The best order of 6 unequal line charges in a linear harmonic trap

6 classical particles move on the x axis: 3 of kind A (charge q = 1, trap energy 0.5x²), 1 of kind B (charge q = 2, trap energy 0.5x²), 1 of kind C (charge q = 3, trap energy 0.5x²) and 1 of kind D (charge q = 4, trap energy 0.5x²). A pair at distance r adds −qq′ ln r. Find the order in the ground state, and enclose its energy E₀.

Bounds, including the cost of other orders, are rounded outwards (lower ones down, upper ones up), and the closest rival's energy down and its slack up. Percentages come from the printed bounds.

Clusters first. Write each trap energy as kx²/2. The k total 6, so Lagrange's identity bounds the trap energy below by Σ_pairs kk′r²/12, and each pair can be minimized alone.
pair | number | energy | best r | minimum
AA | 3 | (1/12)r² − ln r | 2.449 | −0.3959
AB | 3 | (1/12)r² − 2 ln r | 3.464 | −1.4849
AC | 3 | (1/12)r² − 3 ln r | 4.243 | −2.8356
AD | 3 | (1/12)r² − 4 ln r | 4.899 | −4.3561
BC | 1 | (1/12)r² − 6 ln r | 6 | −7.7506
BD | 1 | (1/12)r² − 8 ln r | 6.928 | −11.4848
CD | 1 | (1/12)r² − 12 ln r | 8.485 | −19.6600
So E₀ ≥ −66.12. The sum of a triple's three such pair energies has the minimum (certified as below) AAA −0.841 (×1), AAB −3.019 (×3), AAC −5.720 (×3), AAD −8.762 (×3), BAC −11.905 (×3), BAD −17.209 (×3), CAD −26.828 (×3), CBD −37.762 (×1). Each pair lies in 4 triples, and dividing the total by 4 gives E₀ ≥ −64.74. The 15 clusters of 4, divided by 6, give −63.33. The 6 clusters of 5, divided by 4, give −61.88.

In a fixed order each pair energy is convex in x′ − x, so it lies above its tangent at trial positions, a constant force qq′/r. The particles then decouple. With G the net force on one from the others, minimizing kx²/2 − Gx gives E ≥ E_trial − Σ (kx − G)²/(2k) for that whole order. Take CBAAAD at −4.9, −1.9, −0.4, 0.5, 1.5, 5.1. For each later particle, a row gives the distance, the pair energy and the force on that particle.
C₁ | 3, −6.5917, 2 | 4.5, −4.5122, 0.6667 | 5.4, −5.0592, 0.5556 | 6.4, −5.5689, 0.4688 | 10, −27.631, 1.2
B₂ | 1.5, −0.8109, 1.3333 | 2.4, −1.7509, 0.8333 | 3.4, −2.4476, 0.5882 | 7, −15.5673, 1.1429
A₃ | 0.9, 0.1054, 1.1111 | 1.9, −0.6419, 0.5263 | 5.5, −6.819, 0.7273
A₄ | 1, 0, 1 | 4.6, −6.1042, 0.8696
A₅ | 3.6, −5.1237, 1.1111
particle | G | kx | slack
C₁ | −4.8911 | −4.9 | 4.0×10⁻⁵
B₂ | −1.8977 | −1.9 | 2.6×10⁻⁶
A₃ | −0.3647 | −0.4 | 0.00062
A₄ | 0.6304 | 0.5 | 0.0085
A₅ | 1.4722 | 1.5 | 0.00039
D₆ | 5.0509 | 5.1 | 0.0012
The rows' pair energies sum to −49.363 − 20.5767 − 7.3555 − 6.1042 − 5.1237, and the trap adds 28.1450. The minimum for CBAAAD is therefore in [−60.389, −60.378].

trial for CBAAAD | lower | upper | gap/(Σ_pairs qq′)
equal spacing 2 from −5, matched to the equilibrium | −69 | −55 | 25%
equilibrium rounded to 0.1 | −60.389 | −60.378 | 0.020%
equilibrium rounded to 0.01 | −60.38225 | −60.38195 | 0.00054%
equilibrium rounded to 0.001 | −60.3820453 | −60.3820397 | 1.0×10⁻⁵%
Here Σ_pairs qq′ = 56. Measured from the final upper bound, the cluster bounds leave 10%, 7.8%, 5.3% and 2.7%.

The closest rival, CAAABD, taken at −4.6, −1.7, −0.8, 0.1, 1.6, 5.3, has the unbalanced forces −0.042, −0.11, 0.1, 0.102, −0.022, 0.071, so it can't go below its energy less its slack, −60.030 − 0.020 = −60.05. Certifying all 60 orders (up to reflection) at their equilibria, in interval arithmetic, took 0.1 s. The table has the lowest 14 and the highest two.
rank | order | spacings | E, at least
1 | CBAAAD | 3.00, 1.51, 0.92, 0.96, 3.58 | −60.3820409
2 | CAAABD | 2.90, 0.95, 0.91, 1.47, 3.73 | −60.036
3 | CABAAD | 2.88, 1.20, 1.28, 0.97, 3.58 | −59.37
4 | CAABAD | 2.89, 0.95, 1.25, 1.24, 3.57 | −59.26
5 | BCAAAD | 2.29, 1.97, 0.93, 0.97, 3.60 | −57.00
6 | BAAACD | 2.05, 0.93, 0.90, 1.81, 4.00 | −55.39
7 | BACAAD | 2.02, 1.37, 1.63, 0.98, 3.61 | −54.61
8 | BAACAD | 2.04, 0.93, 1.49, 1.51, 3.62 | −54.10
9 | ACAABD | 1.17, 2.02, 0.94, 1.50, 3.73 | −53.98
10 | BDAAAC | 2.50, 2.31, 0.93, 0.96, 2.93 | −53.22
11 | ACBAAD | 1.13, 2.30, 1.29, 0.96, 3.60 | −53.12
12 | ACABAD | 1.15, 2.02, 1.30, 1.23, 3.59 | −53.10
13 | ABAACD | 1.03, 1.52, 0.92, 1.83, 3.99 | −52.46
14 | BAAADC | 2.06, 0.93, 0.91, 2.19, 3.48 | −51.86
59 | AADCBA | 0.89, 1.34, 2.93, 1.94, 0.94 | −36.78
60 | AACDBA | 0.89, 1.15, 2.87, 2.20, 0.93 | −36.42
The first equilibrium's energy is at most −60.3820408. So −60.3820409 ≤ E₀ ≤ −60.3820408, and the ground state is CBAAAD. Any inequivalent order costs at least 0.34 more, about 0.61% of Σ_pairs qq′.